Sharing out the kinetic energy in He₄H₃¹⁰⁺ as a piece of the square lattice

Nuclei 1–7, of charges 2, 2, 1, 1, 2, 1, 2, are fixed in the xy plane at (0,2), (1,0), (1,1), (1,2), (1,3), (2,2) and (3,2), in units of 0.6. An electron in ℝ³, at distances r₁, …, r₇ from them, has H = −½Δ − 2/r₁ − 2/r₂ − 1/r₃ − 1/r₄ − 2/r₅ − 1/r₆ − 2/r₇ in atomic units. How well do fragments of fewer than 7 nuclei bound its ground energy E from below?

Bounds are rounded outwards (lower ones down, upper ones up). Gaps, and the percentages of them closed, come from the printed bounds.

The point group C₂v makes the sites within {1,5}, {2,7} and {3,6} equivalent. The distances are
site | to 1 | to 2 | to 3 | to 4 | to 5 | to 6 | to 7
1 | 0 | 1.34 | 0.849 | 0.6 | 0.849 | 1.2 | 1.8
2 | 1.34 | 0 | 0.6 | 1.2 | 1.8 | 1.34 | 1.70
3 | 0.849 | 0.6 | 0 | 0.6 | 1.2 | 0.849 | 1.34
4 | 0.6 | 1.2 | 0.6 | 0 | 0.6 | 0.6 | 1.2

If H is an average of Hamiltonians with charges on fewer sites, E is at least the average of their ground energies, since H's ground state is a trial state for each of these fragments. If each fragment's weight is shared among its images under C₂v, it's enough to match the total charges 4 on {1,5}, 4 on {2,7}, 2 on {3,6} and 1 on {4}. Single atoms do best with charge 11 each and the weights 4/11, 4/11, 2/11 and 1/11, which gives E ≥ −60.5. For more sites, a search with linear programs picks weights, and charges in steps of 0.5. Beyond pairs it skips some sets of sites, favouring the most spread out. Pairs are certified in spheroidal coordinates, larger fragments by Birman–Schwinger.

With nearest-neighbour pairs:
−½Δ − 8/r₁ − 2/r₄ (sites 0.6 apart) ≥ −35.36, weight 1/2
−½Δ − 8/r₂ − 4/r₃ (sites 0.6 apart) ≥ −38.77, weight 1/2
The charges add up: (1/2)(8) = 4 on {1,5}; (1/2)(8) = 4 on {2,7}; (1/2)(4) = 2 on {3,6}; (1/2)(2) = 1 on {4}. So E ≥ −(1/2)(35.36) − (1/2)(38.77) ≥ −37.07.

With all pairs:
−½Δ − 5.5/r₁ − 5.5/r₆ (sites 1.2 apart) ≥ −19.94, weight 3/11
−½Δ − 5.5/r₁ − 5.5/r₇ (sites 1.8 apart) ≥ −18.20, weight 5/11
−½Δ − 5.5/r₂ − 5.5/r₄ (sites 1.2 apart) ≥ −19.94, weight 2/11
−½Δ − 5.5/r₂ − 5.5/r₆ (sites 1.34 apart) ≥ −19.36, weight 1/11
The charges add up: (3/11)(5.5) + (5/11)(5.5) = 4 on {1,5}; (5/11)(5.5) + (2/11)(5.5) + (1/11)(5.5) = 4 on {2,7}; (3/11)(5.5) + (1/11)(5.5) = 2 on {3,6}; (2/11)(5.5) = 1 on {4}. So E ≥ −(3/11)(19.94) − (5/11)(18.20) − (2/11)(19.94) − (1/11)(19.36) ≥ −19.10.

With triples:
−½Δ − 3/r₁ − 4/r₂ − 3.5/r₅ (sites 1.34, 0.849, 1.8 apart) ≥ −12.81, weight 4/25
−½Δ − 3.5/r₁ − 3.5/r₂ − 3.5/r₆ (sites 1.34, 1.2, 1.34 apart) ≥ −12.49, weight 12/175
−½Δ − 4/r₁ − 4/r₂ − 4/r₆ ≥ −15.07, weight 11/25
−½Δ − 3/r₁ − 3/r₄ − 4/r₇ (sites 0.6, 1.8, 1.2 apart) ≥ −13.28, weight 8/25
−½Δ − 3.5/r₂ − 3.5/r₄ − 3.5/r₇ (sites 1.2, 1.70, 1.2 apart) ≥ −12.42, weight 2/175
The charges add up: (4/25)(6.5) + (12/175)(3.5) + (11/25)(4) + (8/25)(3) = 4 on {1,5}; (4/25)(4) + (12/175)(3.5) + (11/25)(4) + (8/25)(4) + (2/175)(7) = 4 on {2,7}; (12/175)(3.5) + (11/25)(4) = 2 on {3,6}; (8/25)(3) + (2/175)(3.5) = 1 on {4}. So E ≥ −(4/25)(12.81) − (12/175)(12.49) − (11/25)(15.07) − (8/25)(13.28) − (2/175)(12.42) ≥ −13.93.

With quadruples:
−½Δ − 2/r₁ − 2.5/r₂ − 2.5/r₄ − 3/r₇ (sites 1.34, 0.6, 1.8, 1.2, 1.70, 1.2 apart) ≥ −11.08, weight 8/45
−½Δ − 2/r₁ − 3/r₂ − 2.5/r₄ − 3/r₇ ≥ −11.57, weight 2/9
−½Δ − 2.5/r₁ − 3/r₂ − 2/r₅ − 2.5/r₆ (sites 1.34, 0.849, 1.2, 1.8, 1.34, 0.849 apart) ≥ −10.94, weight 2/45
−½Δ − 3/r₁ − 3.5/r₂ − 2.5/r₅ − 3/r₆ ≥ −13.90, weight 4/9
−½Δ − 2.5/r₁ − 2.5/r₃ − 2.5/r₅ − 2.5/r₆ (sites 0.849, 0.849, 1.2, 1.2, 0.849, 0.849 apart) ≥ −12.86, weight 1/9
The charges add up: (8/45)(2) + (2/9)(2) + (2/45)(4.5) + (4/9)(5.5) + (1/9)(5) = 4 on {1,5}; (8/45)(5.5) + (2/9)(6) + (2/45)(3) + (4/9)(3.5) = 4 on {2,7}; (2/45)(2.5) + (4/9)(3) + (1/9)(5) = 2 on {3,6}; (8/45)(2.5) + (2/9)(2.5) = 1 on {4}. So E ≥ −(8/45)(11.08) − (2/9)(11.57) − (2/45)(10.94) − (4/9)(13.90) − (1/9)(12.86) ≥ −12.64.

All 7 nuclei together, with 12 Sturmian shells each, give −12.102 ≤ E ≤ −12.087 in 2.2 s. Gaps are measured from −12.087.
fragments | site sets tried | lower | gap/(−E) | previous gap closed | added time
atoms | 4 | −60.5 | 401% | – | –
nearest-neighbour pairs | 3 | −37.07 | 207% | 48% | 0.7 s
all pairs | 12 | −19.10 | 58% | 72% | 0.6 s
triples | 13 | −13.93 | 15% | 74% | 28 s
quadruples | 11 | −12.64 | 4.6% | 70% | 26 s

By weight, the chosen pairs are 1.49 apart, against 1.07 over all 21 pairs. Searching again without one pair and its equivalents takes −19.10 to −19.95 for {2,4}, −19.70 for {1,6}, −19.59 for {1,7} and −19.17 for {2,6}. The pair bound lets each fragment choose its own state, with these uncertified moments:
state | ⟨−½Δ⟩ | ⟨1/r⟩ at 1,5 | ⟨1/r⟩ at 2,7 | ⟨1/r⟩ at 3,6 | ⟨1/r⟩ at 4
{1,6}, charges 5.5, 5.5 | 14.2 | 3.10 | – | 3.10 | –
{1,7}, charges 5.5, 5.5 | 15.0 | 3.02 | 3.02 | – | –
{2,4}, charges 5.5, 5.5 | 14.2 | – | 3.10 | – | 3.10
{2,6}, charges 5.5, 5.5 | 14.5 | – | 3.08 | 3.08 | –
all 7 | 3.0 | 1.62 | 0.866 | 1.50 | 2.19
On average they pay 14.6 of kinetic energy for 33.7 of attraction, where the real state pays 3.0 for 15.1.

The nuclei repel by at least 49.68, so the −37.07 from nearest-neighbour pairs, unlike the atoms' bound, puts this geometry above −2, the energy of He⁺ and 6 distant bare nuclei.